A bound from hypervirial identities for a Coulomb-plus-linear potential in three dimensions

(a) A particle in three dimensions has H = −∇² + V with V = r/4 − 1/r (ħ²/2m = 1). E₀ is its lowest energy with angular momentum ℓ = 3. Bound E₀ from below using only the relations between the moments of an eigenstate.
(b) As in (a), with V = r/4 − 4/r.
(c) As in (a), with V = r/4 − 10/r.

Bounds are rounded outwards (lower ones down, upper ones up). Gaps and percentages come from the rounded numbers as printed.

(a) Writing ψ = r³Yf(r), with Y a spherical harmonic, makes f a radial function in 9 dimensions, with ∇²f = f″ + 8f′/r and weight r⁸.

In an eigenstate the commutator of H with rⁿ⁺¹ d/dr averages to zero. Eliminating f′² by the equation of motion leaves E⟨rⁿ⟩ = ⟨rⁿV + rⁿ⁺¹V′/(2n + 2)⟩ − (n(n − 7)(n + 7)/(4(n + 1)))⟨rⁿ⁻²⟩. A combination of these reads E⟨w⟩ = ⟨wU⟩, and if its weight w(r) is positive then E ≥ inf U.

Here
  n = 1: E⟨r⟩ = ⟨5r²/16 − 3/4 + 6/r⟩
The weight w = r gives wU = 5r²/16 − 3/4 + 6/r, and
  r²(U − 4/3) = 5r³/16 − 4r²/3 − 3r/4 + 6 = (r − 10/3)²(5r/16 + 1/6) + (7/12)(r − 8/3)² ≥ 0
so E₀ ≥ 4/3 > 1.3333.

Upper bound. The mean energy of any trial state is at least E₀. The state f = e^(−a²r²/2) has ⟨rⁿ⁺²⟩/⟨rⁿ⟩ = (n + 9)/(2a²) and ⟨r⟩ = 128/(35√π·a), and kinetic energy 9a²/2. So ⟨H⟩ = 9a²/2 + 32/(35√π·a) − 32a/(35√π), which has a minimum near a = 0.406, and a = 2/5 gives E₀ ≤ 18/25 + 16/(7√π) − 64/(175√π) < 1.8033.

So 1.3333 ≤ E₀ ≤ 1.8033, a gap of 63% of the kinetic energy (0.741). Numerically (uncertified) E₀ ≈ 1.79814. On the same scale the lower bound misses it by 63%, and the upper by 0.70%.

(b) Here
  n = 1: E⟨r⟩ = ⟨5r²/16 − 3 + 6/r⟩
The weight w = r gives wU = 5r²/16 − 3 + 6/r, and
  r²(U − 1/2) = 5r³/16 − r²/2 − 3r + 6 = (r − 12/5)²(5r/16 + 1) + 6/25 ≥ 0
so E₀ ≥ 1/2 = 0.5.

Upper bound. Take f = φ = r² e^(−3r/2), so that f′/φ = 2/r − 3/2. Averaging over the normalized φ², ⟨rⁿ⁺¹⟩/⟨rⁿ⟩ = (n + 13)/3, so ⟨1/r²⟩ = 3/44, ⟨1/r⟩ = 1/4 and ⟨r⟩ = 13/3. Then
  kinetic = ⟨9/4 − 6/r + 4/r²⟩ = 9/4 − 3/2 + 3/11 = 45/44
  potential = ⟨r/4 − 4/r⟩ = 13/12 − 1 = 1/12
and E₀ ≤ 45/44 + 1/12 = 73/66 < 1.1061.

So 0.5000 ≤ E₀ ≤ 1.1061, a gap of 58% of the kinetic energy (1.04). Numerically (uncertified) E₀ ≈ 1.10251. On the same scale the lower bound misses it by 58%, and the upper by 0.35%.

(c) Here
  n = 1: E⟨r⟩ = ⟨5r²/16 − 15/2 + 6/r⟩
The weight w = r gives wU = 5r²/16 − 15/2 + 6/r, and
  r²(U + 15/8) = 5r³/16 + 15r²/8 − 15r/2 + 6 = (5/16)r(r − 3/2)² + (45/16)(r − 35/24)² + 19/1024 ≥ 0
so E₀ ≥ −15/8 > −1.88.

Upper bound. Take f = φ = e^(−3r/2), so that f′/φ = −3/2. Averaging over the normalized φ², ⟨rⁿ⁺¹⟩/⟨rⁿ⟩ = (n + 9)/3, so ⟨1/r⟩ = 3/8 and ⟨r⟩ = 3. Then
  kinetic = 9/4
  potential = ⟨r/4 − 10/r⟩ = 3/4 − 15/4 = −3
and E₀ ≤ 9/4 − 3 = −3/4 = −0.75.

So −1.88 ≤ E₀ ≤ −0.75, a gap of 50% of the kinetic energy (2.24). Numerically (uncertified) E₀ ≈ −0.756. On the same scale the lower bound misses it by 50%, and the upper by 0.27%.